The order of the low levels of BeH₃⁵⁺ (triangle with a tail, R = 1.25 bohr)

Two electrons move in the continuum around fixed nuclei: H(1), H(2) and H(3) form an equilateral triangle of side R, and Be is a distance R beyond H(3), on the line from the triangle's centre, where R = 1.25. In atomic units Ĥ = h₁ + h₂ + 1/r₁₂, with h = −∇²/2 − 1/r_H(1) − 1/r_H(2) − 1/r_H(3) − 4/r_Be. Energies omit the nuclear repulsion, 3·1/1.25 + 4/1.25 + 2·4/2.415 ≈ 8.913. The point group is C2v, with H(1) at (0, 0.63, −1.49), H(2) at (0, −0.63, −1.49), H(3) at (0, 0, −0.40) and Be at (0, 0, 0.85). Levels are numbered 1¹A₁, 2¹A₁, … in each sector. How much of their order can be proved?

Bounds are rounded outwards (lower ones down, upper ones up). Gaps come from the printed numbers.

The states of h below −1.22 are counted by the eigenvalues above 1 of its Birman–Schwinger kernel. Expanding that in 2024 Sturmians, with a bound on the rest, shows that eigenvalue number 28 is at most 0.981, so there are only 27: 12×a₁ + 6×b₂ + 6×b₁ + 3×a₂. Gaussian orbitals |i⟩ approximate those, and 3×b₂ + 2×b₁ + 6×a₁ + a₂ more allow for correlation. Bounds on their residuals prove h ≥ Σ eᵢ|i⟩⟨i| − 1.22(1 − P), where P projects on all 39. These are the main ones used below, with their radius about the centre of charge, their mean inverse distance from each kind of centre (which shows where they sit) and their e:

orbital | √⟨r²⟩ | ⟨1/r_H(1)⟩ | ⟨1/r_H(3)⟩ | ⟨1/r_Be⟩ | e
1a₁ | 0.934 | 0.42 | 0.81 | 3.99 | −9.639
2a₁ | 1.05 | 0.81 | 1.58 | 0.88 | −4.668
1b₂ | 1.39 | 0.48 | 0.76 | 1.00 | −3.544
1b₁ | 1.39 | 0.44 | 0.75 | 1.03 | −3.514
3a₁ | 1.6 | 1.01 | 0.87 | 0.73 | −3.349
4a₁ | 1.9 | 0.36 | 0.53 | 1.06 | −3.140
2b₂ | 1.8 | 0.84 | 0.69 | 0.59 | −2.702
2b₁ | 1.9 | 0.59 | 0.68 | 0.60 | −2.463
5a₁ | 2.2 | 0.50 | 0.79 | 0.57 | −2.304

Without repulsion a configuration has its bare energy, the sum of its e. A state with an electron outside P is only known to lie above −9.639 − 1.22 = −10.859, a ceiling on every bound from these orbitals. Bazley's projection restores part of the repulsion: by Cauchy–Schwarz, 1/r₁₂ is at least the operator that is (Q r₁₂ Q)⁻¹ on a set Q of configurations and 0 elsewhere, so that replacement lowers every level. Here Q holds all 1521 products, and the true Ĥ in the same space gives upper bounds (50 s). Each gap is relative to the level's distance below the one-electron ion at −9.638.

level | leading configuration (uncertified) | its bare energy | lower | upper | gap
1¹A₁ | (1a₁)² 98% | −9.639 − 9.639 = −19.278 | −17.154 | −16.928 | 3.1%
1³A₁ | 1a₁ 2a₁ 96% | −9.639 − 4.668 = −14.307 | −13.593 | −13.581 | 0.30%
2¹A₁ | 1a₁ 2a₁ 93% | −9.639 − 4.668 = −14.307 | −13.534 | −13.507 | 0.70%
1³B₂ | 1a₁ 1b₂ 90% | −9.639 − 3.544 = −13.183 | −12.376 | −12.362 | 0.51%
2³A₁ | 1a₁ 3a₁ 91% | −9.639 − 3.349 = −12.988 | −12.372 | −12.351 | 0.77%
1¹B₂ | 1a₁ 1b₂ 84% | −9.639 − 3.544 = −13.183 | −12.328 | −12.305 | 0.86%
1³B₁ | 1a₁ 1b₁ 94% | −9.639 − 3.514 = −13.153 | −12.309 | −12.292 | 0.64%
3¹A₁ | 1a₁ 3a₁ 88% | −9.639 − 3.349 = −12.988 | −12.303 | −12.255 | 1.8%
1¹B₁ | 1a₁ 1b₁ 90% | −9.639 − 3.514 = −13.153 | −12.248 | −12.218 | 1.2%
3³A₁ | 1a₁ 4a₁ 93% | −9.639 − 3.140 = −12.779 | −12.005 | −11.986 | 0.81%
4¹A₁ | 1a₁ 4a₁ 88% | −9.639 − 3.140 = −12.779 | −11.923 | −11.869 | 2.4%
2³B₂ | 1a₁ 2b₂ 89% | −9.639 − 2.702 = −12.341 | −11.786 | −11.766 | 0.94%
2¹B₂ | 1a₁ 2b₂ 82% | −9.639 − 2.702 = −12.341 | −11.750 | −11.717 | 1.6%
2³B₁ | 1a₁ 2b₁ 91% | −9.639 − 2.463 = −12.102 | −11.557 | −11.541 | 0.84%
2¹B₁ | 1a₁ 2b₁ 86% | −9.639 − 2.463 = −12.102 | −11.532 | −11.505 | 1.4%
4³A₁ | 1a₁ 5a₁ 91% | −9.639 − 2.304 = −11.943 | −11.430 | −11.416 | 0.79%
5¹A₁ | 1a₁ 5a₁ 87% | −9.639 − 2.304 = −11.943 | −11.418 | −11.397 | 1.2%

The same calculation puts every other level at −11.224 or above, so exactly 9·1 + 8·3 = 33 states lie lower, counting each level's spin and spatial degeneracy. The proved order is 1¹A₁ < 1³A₁ < 2¹A₁ < {1³B₂, 2³A₁} < {1¹B₂, 1³B₁, 3¹A₁} < 1¹B₁ < 3³A₁ < 4¹A₁ < 2³B₂ < 2¹B₂ < 2³B₁ < 2¹B₁ < {4³A₁, 5¹A₁}, with chains of overlapping enclosures in braces. Within braces, 1¹B₂ lies below 3¹A₁. Repulsion puts 2³A₁ below 1¹B₂, although 1a₁ 3a₁ starts 0.195 above 1a₁ 1b₂.

Separate Temple–Lehmann bounds with correlated Gaussians narrow 1¹A₁ to [−16.9418687, −16.9418460], 1³A₁ to [−13.582876, −13.582750] and 1³B₂ to [−12.365534, −12.364569].

Where one configuration makes up at least half of both a triplet and a singlet of the same symmetry, the best of these enclosures test Hund's rule. The means are those of the pure configuration in each spin:

configuration | levels | ⟨r₁₂⟩ | ⟨1/r₁₂⟩ | singlet − triplet | lower level
1a₁ 2a₁ | 1³A₁, 2¹A₁ | 1.53, 1.49 | 0.769, 0.885 | [0.048750, 0.075876] | triplet
1a₁ 1b₂ | 1³B₂, 1¹B₂ | 1.34, 1.28 | 0.903, 1.04 | [0.036569, 0.060534] | triplet
1a₁ 3a₁ | 2³A₁, 3¹A₁ | 2.05, 2.01 | 0.651, 0.750 | [0.048, 0.117] | triplet
1a₁ 1b₁ | 1³B₁, 1¹B₁ | 1.30, 1.23 | 0.927, 1.07 | [0.044, 0.091] | triplet
1a₁ 4a₁ | 3³A₁, 4¹A₁ | 1.45, 1.41 | 0.822, 1.00 | [0.063, 0.136] | triplet
1a₁ 2b₂ | 2³B₂, 2¹B₂ | 2.19, 2.17 | 0.559, 0.598 | [0.016, 0.069] | triplet
1a₁ 2b₁ | 2³B₁, 2¹B₁ | 2.14, 2.13 | 0.573, 0.609 | [0.009, 0.052] | triplet
1a₁ 5a₁ | 4³A₁, 5¹A₁ | 2.21, 2.21 | 0.557, 0.575 | [−0.002, 0.033] | undecided